Energy bounds for the spin-½ transverse-field Ising chain with bonds from the substitution A → ABAB, B → AA

An infinite chain has spins Sₙ of length ½ (ħ = 1). A bond of type A adds −SˣₙSˣₙ₊₁ to H, and one of type B adds −0.5 SˣₙSˣₙ₊₁. Each site adds −0.25 Sᶻₙ. The letters are those of the infinite word that A → ABAB, B → AA generates. Bound the ground-state energy per site, e.

Bounds are rounded outwards (lower ones down, upper ones up). Gaps come from the printed bounds.

The word begins ABABAAABABAAABABABABABAB. The letter counts transform by [[2, 2], [2, 0]], with leading eigenvalue 1 + √5, so A and B have frequencies (−1 + √5)/2 and (3 − √5)/2. Counting longer words in the substituted ones gives theirs likewise. Share each term equally among the windows of three spins that hold it. H is the sum of the windows' operators, so e is at least the mean of their lowest levels.

bonds | frequency | operator | lowest level
AA | −2 + √5 | −0.5 Sˣ₁Sˣ₂ − 0.5 Sˣ₂Sˣ₃ − (1/12) Sᶻ₁ − (1/12) Sᶻ₂ − (1/12) Sᶻ₃ | −0.2715
AB | (3 − √5)/2 | −0.5 Sˣ₁Sˣ₂ − 0.25 Sˣ₂Sˣ₃ − (1/12) Sᶻ₁ − (1/12) Sᶻ₂ − (1/12) Sᶻ₃ | −0.2192
BA | (3 − √5)/2 | −0.25 Sˣ₁Sˣ₂ − 0.5 Sˣ₂Sˣ₃ − (1/12) Sᶻ₁ − (1/12) Sᶻ₂ − (1/12) Sᶻ₃ | −0.2192

So e ≥ −0.2316.

On four spins equal shares give −0.2285. Shares may depend on the word, if they still add up along the chain. These optimized and rounded ones do better:

bonds | frequency | operator | lowest level
AAA | (−2 + √5)/2 | −0.28 Sˣ₁Sˣ₂ − 0.44 Sˣ₂Sˣ₃ − 0.28 Sˣ₃Sˣ₄ − 0.04 Sᶻ₁ − 0.08 Sᶻ₂ − 0.1 Sᶻ₃ − 0.03 Sᶻ₄ | −0.2672
AAB | (−2 + √5)/2 | −0.28 Sˣ₁Sˣ₂ − 0.72 Sˣ₂Sˣ₃ − 0.24 Sˣ₃Sˣ₄ − 0.04 Sᶻ₁ − 0.12 Sᶻ₂ − 0.18 Sᶻ₃ − 0.03 Sᶻ₄ | −0.3418
ABA | (3 − √5)/2 | −0.02 Sˣ₂Sˣ₃ − 0.01 Sᶻ₄ | −0.01
BAA | (−2 + √5)/2 | −0.24 Sˣ₁Sˣ₂ − 0.72 Sˣ₂Sˣ₃ − 0.28 Sˣ₃Sˣ₄ − 0.04 Sᶻ₁ − 0.18 Sᶻ₂ − 0.12 Sᶻ₃ − 0.03 Sᶻ₄ | −0.3420
BAB | (5 − 2√5)/2 | −0.24 Sˣ₁Sˣ₂ − Sˣ₂Sˣ₃ − 0.24 Sˣ₃Sˣ₄ − 0.04 Sᶻ₁ − 0.22 Sᶻ₂ − 0.2 Sᶻ₃ − 0.03 Sᶻ₄ | −0.4175

So e ≥ −0.2263.

From above, cut the chain into blocks in symmetrized ground states, so that cut bonds average to zero. For example, open blocks have ground energies −0.354 for A, −0.280 for B, −0.857 for AAA, −0.766 for AAB, −0.757 for ABA and −0.679 for BAB. Optimized cuts give e ≤ −0.176 for blocks of up to 2 spins, −0.198 for 4, −0.206 for 6, −0.208 for 8, −0.212 for 10, −0.2140 for 12 and −0.2149 for 14. With up to six, the main blocks are AAABA (49% of the spins), ABABA (22%) and ABAAA (22%). After 6 substitutions A and B become blocks of 1344 and 832 spins that tile the chain with the frequencies of A and B. On them, matrix-product states of bond dimension 16 have energies of at most −299.02 and −184.80, so the mean energy over the mean length gives e ≤ −0.22238.

In the optimized lower bounds below, each window may pass to the next any operator on their common spins, which can beat the shares printed above. A gap is the distance to −0.22238, as a fraction of |e| ≈ 0.22238.

spins | words | equal shares | gap | optimized | gap | time
3 | 3 | −0.2316 | 4.1% | −0.2277 | 2.4% | 0.09 s
4 | 5 | −0.2285 | 2.8% | −0.2247 | 1.0% | 0.2 s
5 | 6 | −0.2270 | 2.1% | −0.22336 | 0.44% | 0.4 s
6 | 7 | −0.2261 | 1.7% | −0.22299 | 0.27% | 2 s

Hence −0.22299 ≤ e ≤ −0.22238. The lower bound comes from the optimized windows of six spins in this table, by a separate certificate that is not printed.